An electron and a repulsive charge in a disc with a harmonic potential: Temple and Lehmann bounds

In effective atomic units, H = −½∇² + 1/r + 8r² acts in the 2D continuum region r < 1, with ψ = 0 at r = 1. States go as e^(imφ). Enclose E, the lowest level with m = 0. Levels are counted within that sector.

Bounds, including intermediate ones, are rounded outwards (lower ones down, upper ones up). Gaps and percentages come from the printed numbers.

If E < ρ ≤ E₂, the second level, then (H − E)(H − ρ) ≥ 0. That gives Temple's E ≥ ⟨H⟩ − variance/(ρ − ⟨H⟩) whenever ⟨H⟩ < ρ. Since 1/r + 8r² ≥ 3.77, and the second level without it is at least 15.23, E₂ ≥ 19.00. Take ρ = 19.

Put r = x and write the radial function as f(x). On 0 < x < 1,
  Hf = [−x f″ − f′ + (2 + 16x³)f]/(2x).
The measure is x dx, and f needs f(1) = 0. In two dimensions ⟨H²⟩ diverges without the cusp f′(0) = 2f(0), so that is imposed too. The first three basis functions are
  f₁ = 1 + 2x − 3x²,  Hf₁ = 8 − 3x + 8x² + 16x³ − 24x⁴
  f₂ = x² − x³,  Hf₂ = −2 + (11/2)x − x² + 8x⁴ − 8x⁵
  f₃ = x³ − x⁴,  Hf₃ = −(9/2)x + 9x² − x³ + 8x⁵ − 8x⁶
i, j | ⟨fᵢ, fⱼ⟩ | ⟨fᵢ, Hfⱼ⟩ | ⟨Hfᵢ, Hfⱼ⟩
1, 1 | 13/30 | 767/210 | 15089/420
1, 2 | 19/420 | 31/70 | 35443/5544
2, 2 | 1/168 | 103/1260 | 104233/55440
1, 3 | 23/840 | 37/126 | 21497/3960
2, 3 | 1/252 | 347/5544 | 145589/80080
3, 3 | 1/360 | 359/6930 | 66211/34320

Alone, f₁ has ⟨H⟩ = 59/7 ≈ 8.429 and variance 11.87. Subtracting 11.87/10.57 ≈ 1.123 gives E ≥ 7.30.
The 2×2 secular equation 282ε² − 9047ε + 54214 = 0 has roots 7.9750 and 24.107 (rounded up), so E ≤ 7.9750. Lehmann's vector, which maximizes the Temple bound, is near
  f = 3f₁ − 7f₂ = 3 + 6x − 16x² + 7x³,
  Hf = 38 − (95/2)x + 31x² + 48x³ − 128x⁴ + 56x⁵,
with ⟨H⟩ = 46058/5775 ≈ 7.9754 and variance 0.5179. Subtracting 0.5179/11.02 ≈ 0.0470 gives E ≥ 7.9284.
The 3×3 secular equation ε³ − 83.02706ε² + 1767.188ε − 9317.949 ≈ 0 has roots 7.9719, 22.054 and 53.003 (rounded up), so E ≤ 7.9719. Lehmann's vector is near
  f = 2f₁ − 3f₂ − f₃ = 2 + 4x − 9x² + 2x³ + x⁴,
  Hf = 22 − 18x + 10x² + 33x³ − 72x⁴ + 16x⁵ + 8x⁶,
with ⟨H⟩ = 128672/16093 ≈ 7.9955 and variance 0.6929. Subtracting 0.6929/11.00 ≈ 0.0630 gives E ≥ 7.9325.

More polynomials close the gap, which is given relative to Δ = E₂ − E ≈ 13.9:
functions | Ritz upper | Temple with Ritz's vector | Lehmann lower | gap/Δ | seconds
1 | 8.5 | 7.3 | 7.3 | 0.086 | 0.003
2 | 7.975 | 7.924 | 7.930 | 0.0032 | 0.003
3 | 7.972 | 7.900 | 7.934 | 0.0027 | 0.003
4 | 7.96563 | 7.96493 | 7.96531 | 2.3e-5 | 0.005
6 | 7.9656118 | 7.9655968 | 7.9656055 | 4.5e-7 | 0.008
8 | 7.965611592 | 7.965611549 | 7.965611574 | 1.3e-9 | 0.01

The lower bound that each floor gives, with three functions (the last is min Hψ/ψ for a polynomial with one node):
floor | ρ | Lehmann
potential's minimum | 19 | 7.9344
local energy | 21.8 | 7.9535
At ρ = 19, raising the lower bound from 7.934 to 7.965611574 closes 83% of the 3-function gap.

Local-energy bounds on the same level with ∂ψ/∂r = −σψ at r = 1:
σ | lower | upper
0 | 5.802 | 5.803
1 | 6.343 | 6.344
10 | 7.510 | 7.511
∞ (ψ = 0) | 7.965 | 7.966